Young-diagram inequalities for an SU(3) strip with four sites, one pentagon and one pendant site per cell

For each n ∈ ℤ, the sites aₙ, bₙ, cₙ and dₙ have three states (colours), P swaps two sites, and

H = Σₙ [P(aₙ, bₙ) + 4 [P(aₙ, aₙ₊₁) + P(bₙ, dₙ) + P(dₙ, bₙ₊₁)] + P(bₙ, cₙ)].

Bound the ground-state energy per cell, e, in exact rationals.

Bounds are rounded outwards (lower ones down, upper ones up), but values after ≈ are rounded to the nearest. The gap and percentages come from the printed bounds.

Averaged over n, let x = ⟨P(aₙ, bₙ)⟩, y = ⟨P(aₙ, aₙ₊₁)⟩, z = ⟨P(bₙ, cₙ)⟩ and u = ⟨P(bₙ, dₙ) + P(dₙ, bₙ₊₁)⟩/2, so that e = x + 4y + z + 8u. A block here is two groups of sites, with one coupling inside each and one between them. The sum P(A) of all swaps in a group equals Σ(column − row) over the boxes of its Young diagram, which has at most three rows and is written by row lengths. The swaps across are P(A; B) = P(A ∪ B) − P(A) − P(B), and α⊗β → γ gives the diagrams of A, B and A ∪ B. A block's lowest level, averaged over its images under the lattice's symmetries, is a linear inequality on the means, and a linear program combines these.

Single bonds give x ≥ −1, y ≥ −1, z ≥ −1 and u ≥ −1, so e ≥ −1 − 4 − 1 − 8 = −14. Such blocks of three gain nothing in x, y, z and u alone.

Blocks of four sites:
- P(d₁, a₂, d₂; b₂) is least for [21]⊗[1] → [211], at −2 − 0 = −2, so x + 2u ≥ −2 (the last optimum had −3).
- P(d₁, c₂, d₂; b₂) is least for [21]⊗[1] → [211], at −2 − 0 = −2, so z + 2u ≥ −2 (was −3).
Then e = (x + 2u) + 4y + (z + 2u) + 4u ≥ −2 − 4 − 2 − 4 = −12. An optimal point is x = 0, y = −1, z = 0, u = −1. Such blocks of five or six gain nothing in x, y, z and u alone.

Bring in the uncoupled p = ⟨P(bₙ, bₙ₊₁)⟩, which must cancel in the end:
- P(a₁, b₂, a₃; a₂) is least for [21]⊗[1] → [211], at −2 − 0 = −2, so x + 2y ≥ −2.
- P(b₁, d₁, c₂, d₂; b₂) is least for [22]⊗[1] → [221], at −2 − 0 = −2, tied with [31]⊗[1] → [311], so z + 2u + p ≥ −2.
- P(b₁, d₁, c₂, d₂, b₃; b₂) is least for [32]⊗[1] → [321], at 0 − 2 = −2, tied with [41]⊗[1] → [411], so z + 2u + 2p ≥ −2.
- 2P(b₁, b₂; d₁) − P(b₁, b₂) is least for [11]⊗[1] → [111], at 2(−3 + 1) − (−1) = −3, tied with [2]⊗[1] → [21], so 4u − p ≥ −3.
Then e = (x + 2y) + 2y + (1/2)(z + 2u + p) + (1/2)(z + 2u + 2p) + (3/2)(4u − p) ≥ −2 − 2 − 1 − 1 − 9/2 = −21/2 = −10.5. An optimal point is x = 0, y = −1, z = −1/2, u = −3/4, p = 0.

All two-group blocks of up to six among nine consecutive sites (ordered a₁, b₁, c₁, d₁, a₂, …), with 23 unknowns, give e ≥ −419/40 = −10.475 from 8 inequalities, a separate certificate that is not printed. The uncoupled p was picked with hindsight, by trying subsets of the means in this program's certificate.

From above, take products of antisymmetrized blocks. A swap is −1 inside one, and between blocks its mean is the chance of equal colours. Periods of 1, 2 and 3 cells were searched.
- Single sites, repeated every two cells: give colour 1 to a₁, c₁, d₁, c₂, d₂, colour 2 to b₁, a₂ and colour 3 to b₂. Then x = 0, y = 0, z = 0 and u = 0, so e ≤ 0.
- Pairs, repeated every three cells: antisymmetrize b₁d₁ in colours {1, 2}, a₂a₃ in colours {1, 2}, b₂d₂ in colours {1, 3} and b₃d₃ in colours {2, 3}; give colour 1 to c₃, colour 2 to c₂ and colour 3 to a₁, c₁. Then x = (0 + 2×1/4)/3 = 1/6, y = (2×0 − 1)/3 = −1/3, z = 0 and u = (−3×1 + 3×1/4)/6 = −3/8, so e ≤ −25/6 ≈ −4.1667.
- Up to three sites, repeated every three cells: antisymmetrize a₁a₂a₃ in a singlet, b₁d₁b₂ in a singlet and d₂b₃d₃ in a singlet; give colour 1 to c₁, c₂, c₃. Then x = 1/3, y = (−2×1 + 1/3)/3 = −5/9, z = 1/3 and u = (−4×1 + 2×1/3)/6 = −5/9, so e ≤ −6.

Numerically, weighted clusters of 9 sites certify e ≥ −9.802 (0.4 s for the best cluster tried), and a matrix-product state of bond dimension 32 certifies e ≤ −7.928 (6 s). The gap between the rational bounds −419/40 (from all two-group blocks) and −6 is 4.48, about 36% of the best upper bound's depth below the infinite-temperature energy of 14/3.

The matrix-product state has x = 0.165, y = −0.666, z = −0.073, u = −0.670 and p = 0.110 (uncertified).

With coupling J on the y and u bonds, e = x + Jy + z + 2Ju. Keep to coupled pairs. Other blocks then matter too:
- P(a₁, c₁, d₁; b₁) is least for [21]⊗[1] → [211], at −2 − 0 = −2, so x + z + u ≥ −2.
- P(d₁, a₂, c₂, d₂; b₂) is least for [22]⊗[1] → [221], at −2 − 0 = −2, tied with [31]⊗[1] → [311], so x + z + 2u ≥ −2.

J | optimal x, y, z, u | e ≥
0 to 2/3 | −1, −1/2, −1, 0 | −2 − (1/2)J
2/3 to 1 | 0, −1, −1, −1/2 | −1 − 2J
1 to 8 | 0, −1, 0, −1 | −3J